Two strictly correlated electrons in a Gaussian dot with a Gaussian core

In the continuous plane, two electrons have a density ρ that is the sum of a part ∝ exp(−r²), holding 1.2, and a part ∝ exp(−r²/4), holding 0.8. Pairs at distance d repel with w = 1/d. V is the least mean repulsion of any plan, a joint distribution of the two positions with density ρ.

Bounds on the repulsion are rounded outwards (lower ones down, upper ones up). Gaps come from the printed numbers.

The distance is at most r₁ + r₂, with equality on opposite sides of the centre. Its mean is therefore at most ∫rρ ≈ 1.2·0.88623 + 0.8·1.7725 ≈ 2.4815, and as w is falling and convex, V ≥ w(∫rρ) ≥ 0.402. Placing the second electron at −r₁ gives V ≤ ∫ρ/(4r) ≤ 0.709. Convexity also makes it best to match small radii with large ones, since swapping partners brings two distances closer together whenever one pair has both larger radii. With N(r) the mean number within r, the optimal plan has N(r₁) = t and N(r₂) = 2 − t, for t uniform in (0, 1). The two radii meet at r = 1.05.

To bound its energy, cut t into K equal slices. Since w is convex, a pair's mean repulsion in a slice is at least w at its mean distance (Jensen), and at most the chord of w there, drawn across all distances that the positions' ranges allow (w at the least, if they are unbounded). For K = 5, with the chords from unrounded radii:
t | inner radius | outer radius | mean distance | repulsion ≥ | ≤
0 to 0.2 | 0 to 0.391 | 2.37 to ∞ | 0.257 + 3.04 | 0.303 | 0.422
0.2 to 0.4 | 0.391 to 0.574 | 1.81 to 2.37 | 0.486 + 2.06 | 0.392 | 0.402
0.4 to 0.6 | 0.574 to 0.734 | 1.48 to 1.81 | 0.655 + 1.63 | 0.437 | 0.443
0.6 to 0.8 | 0.734 to 0.890 | 1.24 to 1.48 | 0.8114 + 1.354 | 0.461 | 0.466
0.8 to 1 | 0.890 to 1.05 | 1.05 to 1.24 | 0.9711 + 1.146 | 0.472 | 0.476

Averaging over the slices, with the last upper bound standing for V in gap/V:
K | V ≥ | V ≤ | gap/V | time
1 | 0.402 | 0.948 | 132% | <0.01 s
2 | 0.409 | 0.552 | 34% | <0.01 s
5 | 0.4130 | 0.4418 | 6.9% | <0.01 s
20 | 0.41483 | 0.41774 | 0.70% | 0.03 s
100 | 0.414984 | 0.415265 | 0.068% | 0.1 s
500 | 0.414999 | 0.415033 | 0.0082% | 0.6 s

The dual certificate is the Kantorovich potential u, with u′(r) = w′(r + f), where f is the partner's radius, and u(∞) = 0. Then u(r₁) + u(r₂) − w(d) is greatest on the plan, where it equals 0.796, so V = ∫ρu − 0.796. Uncertified values:
r | N(r) | f | w(r + f) | u(r) | u(f)
0.085 | 0.010 | 4.18 | 0.234 | 0.792 | 0.238
0.19 | 0.050 | 3.33 | 0.284 | 0.785 | 0.294
0.34 | 0.154 | 2.576 | 0.343 | 0.770 | 0.368
0.49 | 0.303 | 2.036 | 0.396 | 0.750 | 0.442
0.61 | 0.444 | 1.72 | 0.429 | 0.729 | 0.496
0.73 | 0.596 | 1.48 | 0.452 | 0.706 | 0.542
0.85 | 0.750 | 1.296 | 0.466 | 0.680 | 0.581
0.97 | 0.899 | 1.145 | 0.473 | 0.654 | 0.615
1.1 | 1.051 | 1.01 | 0.474 | 0.625 | 0.645
1.4 | 1.341 | 0.779 | 0.459 | 0.559 | 0.695
1.8 | 1.597 | 0.576 | 0.421 | 0.481 | 0.735
2.6 | 1.851 | 0.334 | 0.341 | 0.366 | 0.771